Exactly solvable pieces for the spin-2 Heisenberg model on the J₁–J₂ kagome lattice, J = (1, 1/4)

Spins 2 sit on the infinite J₁–J₂ kagome lattice. Its 2D cell has three sites (A1 to A3), and A2(1,−1) is A2 shifted by (1,−1) cells. Each cell's twelve bonds form two symmetry classes:
class 1, J₁ = 1: A1–A2, A1–A2(1,−1), A1–A3, A1–A3(0,−1), A2–A3, A2–A3(−1,0) (first neighbours, making a connected net)
class 2, J₂ = 1/4: A1–A2(1,0), A1–A2(0,−1), A1–A3(−1,0), A1–A3(1,−1), A2–A3(0,−1), A2–A3(−1,1) (second neighbours, making separate nets)
H = Σ J Sᵢ·Sⱼ counts each bond once, with ħ = 1. Bound the ground-state energy per site, e.

Decimal bounds are rounded outwards (lower ones down, upper ones up). Gaps and percentages come from the printed numbers.

Let cₖ be the mean of ⟨S·S⟩ over class k. The classes have 2 and 2 bonds per site, so e = 2c₁ + (1/2)c₂. An operator inequality on a small piece, averaged over its symmetry copies, constrains c₁ and c₂ in any state. Minimizing e under such constraints gives a lower bound. A piece's sites are numbered as listed, and a sum of spins shares its letter with its quantum number.

Single bonds allow −6 ≤ c₁, c₂ ≤ 4, so e ≥ −15, with the optimum c = (−6, −6).

Stars.
(a) On the four-arm star {A1, A2, A3, A3(0,−1), A2(1,−1)}, K = S₂+S₃+S₄+S₅ and T = S₁+K give S₁·K = (1/2)T(T+1) − (1/2)K(K+1) − 3, with minimum −18 at (K, T) = (8, 6) (next −16 at (7, 5), then −14 at (6, 4)). Its four bonds of class 1 give 4c₁ ≥ −18, which the last optimum's −24 violates.
(b) On the eight-arm star {A1, A2, A3, A2(1,0), A2(0,−1), A3(−1,0), A3(0,−1), A2(1,−1), A3(1,−1)}, K = S₂+…+S₉ and T = S₁+K give S₁·K = (1/2)T(T+1) − (1/2)K(K+1) − 3, with minimum −34 at (K, T) = (16, 14) (next −32 at (15, 13), then −30 at (14, 12)). Its bonds 1–2, 1–3, 1–7, 1–8 (class 1) and 1–4, 1–5, 1–6, 1–9 (class 2) give 4c₁ + 4c₂ ≥ −34, which the last optimum's −48 violates.
By (a) and (b), e = (3/8)(4c₁) + (1/8)(4c₁ + 4c₂) ≥ −27/4 − 17/4 = −11, now at c = (−9/2, −4).

Simplices.
(c) On the triangle {A1, A3, A2(1,0)}, T = S₁+S₂+S₃ gives S₁·S₂ + S₁·S₃ + S₂·S₃ = (1/2)T(T+1) − 9, with minimum −9 at T = 0 (next −8 at 1, then −6 at 2). Its bonds 1–2, 2–3 (class 1) and 1–3 (class 2) give 2c₁ + c₂ ≥ −9, which the last optimum's −13 violates.
(d) The triangle {A1, A2, A3} has the levels of (c). Its three bonds of class 1 give 3c₁ ≥ −9, which the last optimum's −27/2 violates.
By (c) and (d), e = (1/2)(2c₁ + c₂) + (1/3)(3c₁) ≥ −9/2 − 3 = −15/2, now at c = (−3, −3).

Complete multipartite pieces gain nothing, as c = (−3, −3) still satisfies all 3 inequalities kept for these pieces, which aren't listed here.

Pieces with weighted inner bonds.
(e) On the square pyramid {A1, A2, A2(1,−1), A3, A3(0,−1)}, K = S₂+S₃, L = S₄+S₅, M = K+L and T = S₁+M give 5S₁·M + 2K·L = (5/2)T(T+1) − (3/2)M(M+1) − L(L+1) − K(K+1) − 15, with minimum −70 at (K, L, M, T) = (4, 4, 4, 2) and (4, 4, 5, 3) (next −68 at (4, 4, 3, 1) and (4, 4, 6, 4)). Its bonds 1–2, 1–3, 1–4, 1–5, 2–4, 3–5 (class 1) and 2–5, 3–4 (class 2), counted with their weights, give 24c₁ + 4c₂ ≥ −70, which the last optimum's −84 violates.
(f) On the four-triangle windmill {A1, A2, A3(−1,0), A3, A2(1,0), A2(0,−1), A3(0,−1), A2(1,−1), A3(1,−1)}, K = S₂+S₃, L = S₄+S₅, M = S₆+S₇, N = S₈+S₉, P = K+L+M+N and T = S₁+P give 3S₁·P + 2S₈·S₉ + 2S₆·S₇ + 2S₄·S₅ + 2S₂·S₃ = (3/2)T(T+1) − (3/2)P(P+1) + N(N+1) + M(M+1) + L(L+1) + K(K+1) − 57, with minimum −78 at (K, L, M, N, P, T) = (2, 2, 2, 2, 8, 6), (2, 2, 2, 3, 9, 7), (2, 2, 3, 3, 10, 8), (2, 3, 3, 3, 11, 9) and (3, 3, 3, 3, 12, 10) (next −76), up to swapping like groups of sites. Its eight class-1 and four class-2 bonds, counted with their weights, give 20c₁ + 12c₂ ≥ −78, which the last optimum's −96 violates.
By (e) and (f), e = (7/104)(24c₁ + 4c₂) + (1/52)(20c₁ + 12c₂) ≥ −245/52 − 3/2 = −323/52, now at c = (−33/13, −59/26).

Trial states give upper bounds.
Point the spins in a plane, with A1 at 0°, A2 at 120°, A3 at 240° in every cell. Then c₁ = 4cos 120° and c₂ = 4cos 120°, so e ≤ −5.
Put A3 down and A1 and A2 up in every cell. Then 4 of 6 and 4 of 6 bonds are antiparallel, so c = (−4/3, −4/3) and e ≤ −10/3 < −3.3333.
On each antiparallel bond of class 1, with i up and j down, now apply exp(−2iθ SˣᵢSʸⱼ), and write s = sin θ, u = cos θ. These gates commute, and a partner of spin S shortens a site's mean spin by u^(2S). Summing 2S over a site's partners gives m = 8 (A1, A2) and 16 (A3). With g = uᵐ⁻¹, a gated bond's ⟨S·S⟩ is multiplied by gᵢgⱼ + s(gᵢ + gⱼ), and any other's by u^(2S) for each partner that its ends don't share:
  c₁ = (4/3)u⁸ − (8/3)u²² − (8/3)su⁷ − (8/3)su¹⁵
  c₂ = (4/3)u⁸ − (8/3)u²⁴
At s = 0.08, c ≈ (−1.597197, −1.169398) and e ≤ −3.7790.

Each row keeps the pieces above it, except in the last column. Gaps run from the exact fractions above to the −5 of the coplanar state, relative to its magnitude.
pieces added | inequalities kept for these pieces (the strongest for each left side) | e ≥ | gap | e ≥ from these and single bonds
single bonds | 4 | −15.0000 | 200% | −15.0000
stars | 7 | −11.0000 | 120% | −11.0000
simplices | 3 | −7.5000 | 50% | −7.5000
complete multipartite pieces | 3 | −7.5000 | 50% | −13.0000
pieces with weighted inner bonds | 138 | −6.2116 | 24% | −6.2116
The last column also rests on:
  3c₁ + c₂ ≥ −20, from equal weights on the square {A1, A2, A3, A3(−1,0)} (opposite corners first)
  for complete multipartite pieces, e = (1/2)c₁ + (1/2)(3c₁ + c₂) ≥ −3 − 10 = −13
Of the inequalities kept in all rows together, 144 aren't printed above, as no bound in the table needs them.

So −6.2116 ≤ e ≤ −5.0000. The coplanar state, with c = (−2, −2), leaves slack 14 in (e) and 14 in (f). Multiplied by 7/104 and 1/52, that is 78% and 22% of the gap of 63/52. With e ≤ −5, single bonds and the lettered inequalities force −3.000 ≤ c₁ ≤ −1.500; −4.000 ≤ c₂ ≤ 2.000.

Varying J₂ alone also uses:
  16c₁ ≥ −42, from weights 3 (1–2, 1–3, 1–4, 1–5) and 2 (2–3, 4–5) on the bow tie {A1, A2, A3, A3(0,−1), A2(1,−1)}
  16c₂ ≥ −42, from weights 3 (1–2, 1–3, 1–4, 1–5) and 2 (2–3, 4–5) on the bow tie {A1, A2(1,0), A3(1,−1), A2(0,−1), A3(−1,0)}
  12c₁ + 20c₂ ≥ −78, from weights 3 (1–2, 1–3, 1–4, 1–5, 1–6, 1–7, 1–8, 1–9) and 2 (2–3, 4–5, 6–7, 8–9) on the four-triangle windmill {A1, A2, A3(0,−1), A3, A2(1,−1), A2(1,0), A3(1,−1), A2(0,−1), A3(−1,0)}
The bound is then a broken line:
J₂ | optimal c | e ≥
0 to 1/6 | (−21/8, −7/4) | −21/4 − (7/2)J₂
1/6 to 3/5 | (−33/13, −59/26) | −66/13 − (59/13)J₂
3/5 to 5/3 | (−39/16, −39/16) | −39/8 − (39/8)J₂
5/3 to 2 | (−17/8, −21/8) | −17/4 − (21/4)J₂